A particle in a polyomino of 21 squares

· · · A · ·
B C D E F G
H I J K L M
N O P Q R S
T · · · U ·

A to U are unit squares. Bound the lowest eigenvalue λ of the continuum −∇² in the lettered region, with ψ = 0 on its walls. Then bound the probabilities of some well-occupied squares.

Bounds, including those on probabilities, are rounded outwards (lower ones down, upper ones up). Gaps and the probabilities' ranges come from the printed bounds.

Enlarging the region lowers λ, so the enclosing 6×5 box gives λ ≥ π²(1/36 + 1/25) ≥ 0.6689. Rounding it into a disc of the same area 21 also lowers it (Faber–Krahn), so λ ≥ 2.4048²π/21 ≥ 0.8651. Along a wall-to-wall chord of length ℓ, the kinetic energy is at least π²/ℓ² per unit probability. Summed over the axis-parallel chords through a point, 1/ℓ² is 1/36 + 1/16 = 13/144 in B, E, F, H, K, L, N, Q and R; 1/36 + 1/9 = 5/36 in C, D, G, I, J, M, O, P and S; 1/16 + 1 = 17/16 in A, T and U. So λ ≥ 13π²/144 ≥ 0.8910.

The inscribed 6×3 rectangle BCDEFGHIJKLMNOPQRS gives λ ≤ 5π²/36 ≤ 1.371. A better trial state mixes the normalized ground states of four rectangles, each extended by zero: u₁ on BCDEFGHIJKLMNOPQRS (6×3, level 1.371), u₂ on AEKQ (1×4, level 10.49), u₃ on BHNT (1×4, level 10.49) and u₄ on FLRU (1×4, level 10.49). Where they overlap, (∫uᵢuⱼ, ∫∇uᵢ·∇uⱼ) is (0.444, 0.397) for u₁u₂; (0.119, 0.107) for u₁u₃; (0.325, 0.290) for u₁u₄. These are rounded to the safe side, and ψ = 100u₁ + 2u₂ + u₃ + 2u₄ has ∫ψ² ≥ 10340.4 and ∫|∇ψ|² ≤ 14100.61, so λ ≤ 1.364.

Hersch's method gives each shared edge its own number p, and adds p∫ψ² over that edge to the energy on one side and −p∫ψ² on the other, which changes nothing in total. Each square then separates into intervals with these Robin coefficients at their ends (∞ at walls), and λ is at least the lowest square's level. The table gives each interval's two coefficients and its ground state, with rounded constants and coordinates measured within the square, and adds up the exact levels, each rounded down.

square | x ends: ground state | y ends: ground state | level ≥
A | (∞, ∞): sin(πx) | (−2.94, ∞): sinh(2.92(1−y)) | 9.869 − 8.545 = 1.324
B | (∞, −0.93): sin(0.455x) | (−0.61, ∞): sin(1.04(1−y)) | 0.207 + 1.082 = 1.289
C | (0.93, −0.36): sin(0.444x + 0.45) | (−0.61, ∞): sin(1.04(1−y)) | 0.197 + 1.082 = 1.279
D | (0.36, −0.29): sinh(0.183x + 0.56) | (−0.52, ∞): sin(1.14(1−y)) | −0.034 + 1.309 = 1.275
E | (0.29, 0.5): cos(0.856x − 0.33) | (−0.49, 2.94): sin(0.739(1−y) + 0.25) | 0.732 + 0.546 = 1.278
F | (−0.5, 0.91): sinh(0.199(1−x) + 0.22) | (−0.51, ∞): sin(1.15(1−y)) | −0.040 + 1.333 = 1.293
G | (−0.91, ∞): sin(0.515(1−x)) | (−0.63, ∞): sin(1.02(1−y)) | 0.265 + 1.031 = 1.296
H | (∞, −0.92): sin(0.486x) | (0.54, 0.61): cos(1.02y − 0.49) | 0.236 + 1.046 = 1.282
I | (0.92, −0.36): sin(0.439x + 0.44) | (0.58, 0.61): cos(1.04y − 0.51) | 0.192 + 1.080 = 1.272
J | (0.36, −0.07): cos(0.491x − 0.63) | (0.62, 0.52): cos(1.02y − 0.55) | 0.241 + 1.037 = 1.278
K | (0.07, 0.25): cos(0.552x − 0.13) | (0.57, 0.49): cos(0.986y − 0.52) | 0.304 + 0.971 = 1.275
L | (−0.25, 0.89): sin(0.585(1−x) + 0.58) | (0.5, 0.51): cos(0.965y − 0.48) | 0.342 + 0.930 = 1.272
M | (−0.89, ∞): sin(0.568(1−x)) | (0.42, 0.63): cos(0.978y − 0.41) | 0.322 + 0.956 = 1.278
N | (∞, −0.7): sin(0.921x) | (2.94, −0.54): sin(0.667y + 0.22) | 0.847 + 0.445 = 1.292
O | (0.7, −0.33): sin(0.352x + 0.47) | (∞, −0.58): sin(1.08y) | 0.123 + 1.159 = 1.282
P | (0.33, −0.07): cos(0.467x − 0.62) | (∞, −0.62): sin(1.03y) | 0.217 + 1.057 = 1.274
Q | (0.07, 0.02): cos(0.298x − 0.23) | (∞, −0.57): sin(1.09y) | 0.088 + 1.184 = 1.272
R | (−0.02, 1.09): cos(0.873x + 0.023) | (2.94, −0.5): sin(0.725y + 0.24) | 0.761 + 0.526 = 1.287
S | (−1.09, ∞): sinh(0.524(1−x)) | (∞, −0.42): sin(1.25y) | −0.275 + 1.551 = 1.276
T | (∞, ∞): sin(πx) | (∞, −2.94): sinh(2.92y) | 9.869 − 8.545 = 1.324
U | (∞, ∞): sin(πx) | (∞, −2.94): sinh(2.92y) | 9.869 − 8.545 = 1.324

Hence λ ≥ 1.272, set by I, L and Q. Subdividing tightens this. Each row below uses the optimal p on its grid for the lower bound, and Rayleigh–Ritz with piecewise biquadratic functions for the upper one. Graded parts grow as 1:3:5:… from both ends.

parts per side | numbers p | functions | lower | upper | gap/upper | time
1 | 30 | 61 | 1.278 | 1.319 | 3.1% | 9 ms
2 equal | 144 | 289 | 1.287 | 1.313 | 2.0% | 20 ms
4 equal | 624 | 1249 | 1.298 | 1.311 | 0.99% | 60 ms
8 equal | 2592 | 5185 | 1.3038 | 1.3095 | 0.44% | 0.3 s
8 graded | 2592 | 5185 | 1.3063 | 1.3090 | 0.21% | 0.2 s
16 graded | 10560 | 21121 | 1.30810 | 1.30885 | 0.057% | 1.3 s

The certificate's 1.272 closes 91% of the gap between the chords' 0.8910 and the upper bound 1.30885.

Add a potential ±v where the ground state has probability P. As a trial state it gives λ(±v) ≤ λ ± vP, so with λ ≤ 1.30885, Hersch's lower bounds on λ(+v) and λ(−v) confine P.

place | v | λ(+v) ≥ | λ(−v) ≥ | proved range of P | best trial state
K | 0.2 | 1.34431 | 1.26881 | 17.7% to 20.1% | 18.9%
J | 0.2 | 1.34073 | 1.27224 | 15.9% to 18.4% | 17.1%
L | 0.2 | 1.32845 | 1.28437 | 9.8% to 12.3% | 11.0%
I | 0.2 | 1.32407 | 1.28900 | 7.6% to 10.0% | 8.8%